A quantum dot of 19 unit cubes in three layers

Layer 1:
· · · ·
· · · ·
A · · ·
B · · ·

Layer 2:
· · · ·
· C D ·
E F G ·
H I J ·

Layer 3:
· K L M
· N O ·
P Q R ·
· S · ·

Layers are stacked along z, with x to the right and y up the page. Bound the lowest eigenvalue λ of the continuum −∇² in the union of A to S, with ψ = 0 on its surface. Is the seven-point finite-difference eigenvalue a bound here?

Bounds are rounded outwards (lower ones down, upper ones up). Gaps come from the printed bounds.

Enlarging the dot lowers λ, so the enclosing 4×4×3 box gives λ ≥ π²(1/16 + 1/16 + 1/9) ≥ 2.330. The ball of the same volume 19, with a radius just under 1.6554, lies lower too (Faber–Krahn), so λ ≥ π²/1.6554² ≥ 3.601. Along a wall-to-wall chord of length ℓ, the kinetic energy is at least π²/ℓ² per unit probability. Summed over the axis-parallel chords through a point, 1/ℓ² is 1/16 + 1/9 + 1/4 = 61/144 in Q; 1/9 + 1/9 + 1/4 = 17/36 in E, F, G, I and R; 1/16 + 1/4 + 1/4 = 9/16 in N; 1/9 + 1/4 + 1/4 = 11/18 in C, D, H and O; 1/16 + 1/9 + 1 = 169/144 in K; 1/9 + 1/9 + 1 = 11/9 in J, L and P; and no less in A, B, M and S. So λ ≥ 61π²/144 ≥ 4.180.

A plane section, which costs at least its own lowest level (certified separately), can replace two of the chords. Each cube then pays for its section and for the chord normal to it.

normal | sections and their lower bounds | a cheapest cube | λ ≥
x | CFIKNQS 3.49; DGJLOR 4.49; ABEHP 4.69; M 19.73 | F: 3.49 + π²/9 | 4.58
y | AEFGPQR 3.47; CDNO 4.93; BHIJS 7.68; KLM 10.96 | Q: 3.47 + π²/16 | 4.08
z | CDEFGHIJ 2.72; KLMNOPQRS 3.29; AB 12.33 | E: 2.72 + π²/9 | 3.81

The inscribed 2×2×2 box CDFGNOQR gives λ ≤ 3π²/4 ≤ 7.403. A better trial state mixes the normalized ground states of four boxes, each extended by zero: u₁ on CDFGNOQR (2×2×2, level 7.403), u₂ on CFINQS (1×3×2, level 13.44), u₃ on EFGHIJ (3×2×1, level 13.44) and u₄ on EFGPQR (3×1×2, level 13.44). Where they overlap, (∫uᵢuⱼ, ∫∇uᵢ·∇uⱼ) is (0.486, 2.94) for u₁u₂ and u₁u₄; (0.154, 0.170) for u₁u₃; (0.348, 1.63) for u₂u₃; (0.512, 2.40) for u₂u₄; (0.360, 2.18) for u₃u₄. These are rounded to the safe side, and ψ = 10u₁ + u₂ + 2u₃ + u₄ has ∫ψ² ≥ 135.456 and ∫|∇ψ|² ≤ 965.38, so λ ≤ 7.127.

Hersch's method gives each shared face its own number p, and adds p∫ψ² over that face to the energy on one side and −p∫ψ² on the other, which changes nothing in total. Each cube then separates into intervals with these Robin coefficients at their ends (∞ at walls), and λ is at least the lowest cube's level. The table gives each interval's two coefficients and its ground state, with rounded constants and coordinates measured within the cube, and adds up the exact levels, each rounded down.

cube | x ends: ground state | y | z | level ≥
A | (∞, ∞): sin(πx) | (0.1, ∞): sin(1.63(1−y)) | (∞, −2.6): sinh(2.57z) | 9.86 + 2.66 − 6.61 = 5.91
B | (∞, ∞): sin(πx) | (∞, −0.1): sin(1.50y) | (∞, −2.5): sinh(2.46z) | 9.86 + 2.26 − 6.08 = 6.04
C | (∞, 0.3): sin(1.74x) | (−0.7, ∞): sin(0.921(1−y)) | (∞, −0.2): sin(1.43z) | 3.03 + 0.84 + 2.05 = 5.92
D | (−0.3, ∞): sin(1.35(1−x)) | (−0.1, ∞): sin(1.50(1−y)) | (∞, −0.3): sin(1.35z) | 1.82 + 2.26 + 1.82 = 5.90
E | (∞, −1.2): sinh(0.790x) | (1.1, ∞): sin(2.06(1−y)) | (2.6, 0.8): sin(1.52z + 0.53) | −0.63 + 4.24 + 2.32 = 5.93
F | (1.2, 0.5): cos(1.19x − 0.79) | (1.1, 0.7): cos(1.24y − 0.73) | (∞, 0.2): sin(1.69z) | 1.41 + 1.53 + 2.85 = 5.79
G | (−0.5, ∞): sin(1.17(1−x)) | (1.8, 0.1): sin(1.11y + 0.55) | (∞, 0.4): sin(1.79z) | 1.35 + 1.22 + 3.20 = 5.77
H | (∞, −0.8): sin(0.759x) | (∞, −1.1): sinh(0.553y) | (2.5, ∞): sin(2.38(1−z)) | 0.57 − 0.31 + 5.66 = 5.92
I | (0.8, 1.3): cos(1.32x − 0.54) | (∞, −1.1): sinh(0.553y) | (∞, 1.2): sin(2.09z) | 1.74 − 0.31 + 4.37 = 5.80
J | (−1.3, ∞): sinh(0.978(1−x)) | (∞, −1.8): sinh(1.68y) | (∞, ∞): sin(πz) | −0.96 − 2.82 + 9.86 = 6.08
K | (∞, 0.1): sin(1.63x) | (−2.6, ∞): sinh(2.57(1−y)) | (∞, ∞): sin(πz) | 2.66 − 6.61 + 9.86 = 5.91
L | (−0.1, 3.7): sin(1.18(1−x) + 0.31) | (−2.3, ∞): sinh(2.25(1−y)) | (∞, ∞): sin(πz) | 1.38 − 5.06 + 9.86 = 6.18
M | (−3.7, ∞): sinh(3.70(1−x)) | (∞, ∞): sin(πy) | (∞, ∞): sin(πz) | −13.66 + 9.86 + 9.86 = 6.06
N | (∞, 0.1): sin(1.63x) | (−0.6, 2.6): sin(0.512(1−y) + 0.19) | (0.2, ∞): sin(1.69(1−z)) | 2.66 + 0.26 + 2.85 = 5.77
O | (−0.1, ∞): sin(1.50(1−x)) | (−0.4, 2.3): sin(0.768(1−y) + 0.32) | (0.3, ∞): sin(1.74(1−z)) | 2.26 + 0.59 + 3.03 = 5.88
P | (∞, −2.2): sinh(2.14x) | (∞, ∞): sin(πy) | (−0.8, ∞): sin(0.759(1−z)) | −4.58 + 9.86 + 0.57 = 5.85
Q | (2.2, 0.6): sin(1.41x + 0.57) | (1.9, 0.6): cos(1.36y − 0.95) | (−0.2, ∞): sin(1.43(1−z)) | 1.97 + 1.85 + 2.05 = 5.87
R | (−0.6, ∞): sin(1.05(1−x)) | (∞, 0.4): sin(1.79y) | (−0.4, ∞): sin(1.26(1−z)) | 1.10 + 3.20 + 1.59 = 5.89
S | (∞, ∞): sin(πx) | (∞, −1.9): sinh(1.80y) | (−1.2, ∞): sinh(0.790(1−z)) | 9.86 − 3.24 − 0.63 = 5.99

Hence λ ≥ 5.77, set by G and N, which beats the planes' 4.58. Subdividing tightens this. Each row below uses the optimal p on its grid for the lower bound, and Rayleigh–Ritz with piecewise triquadratic functions for the upper one. Graded parts grow as 1:3:5 from both ends.

parts per side | numbers p | functions | lower | upper | gap/upper | time
1 | 29 | 61 | 5.86 | 6.49 | 9.7% | 9 ms
2 equal | 344 | 811 | 6.02 | 6.39 | 5.8% | 40 ms
4 equal | 3200 | 8023 | 6.18 | 6.36 | 2.8% | 0.8 s
4 graded | 3200 | 8023 | 6.22 | 6.35 | 2.0% | 0.8 s
6 graded | 11304 | 28931 | 6.274 | 6.335 | 0.96% | 11 s

On a box, the seven-point Laplacian always underestimates λ. On this region it gives, in floating point:

spacing | inner points | eigenvalue | verdict
1/2 | 61 | 6.505 | too high
1/3 | 293 | 6.502 | too high
1/4 | 811 | 6.472 | too high
1/6 | 3161 | 6.427 | too high
1/8 | 8023 | 6.401 | too high

So it is not a lower bound here.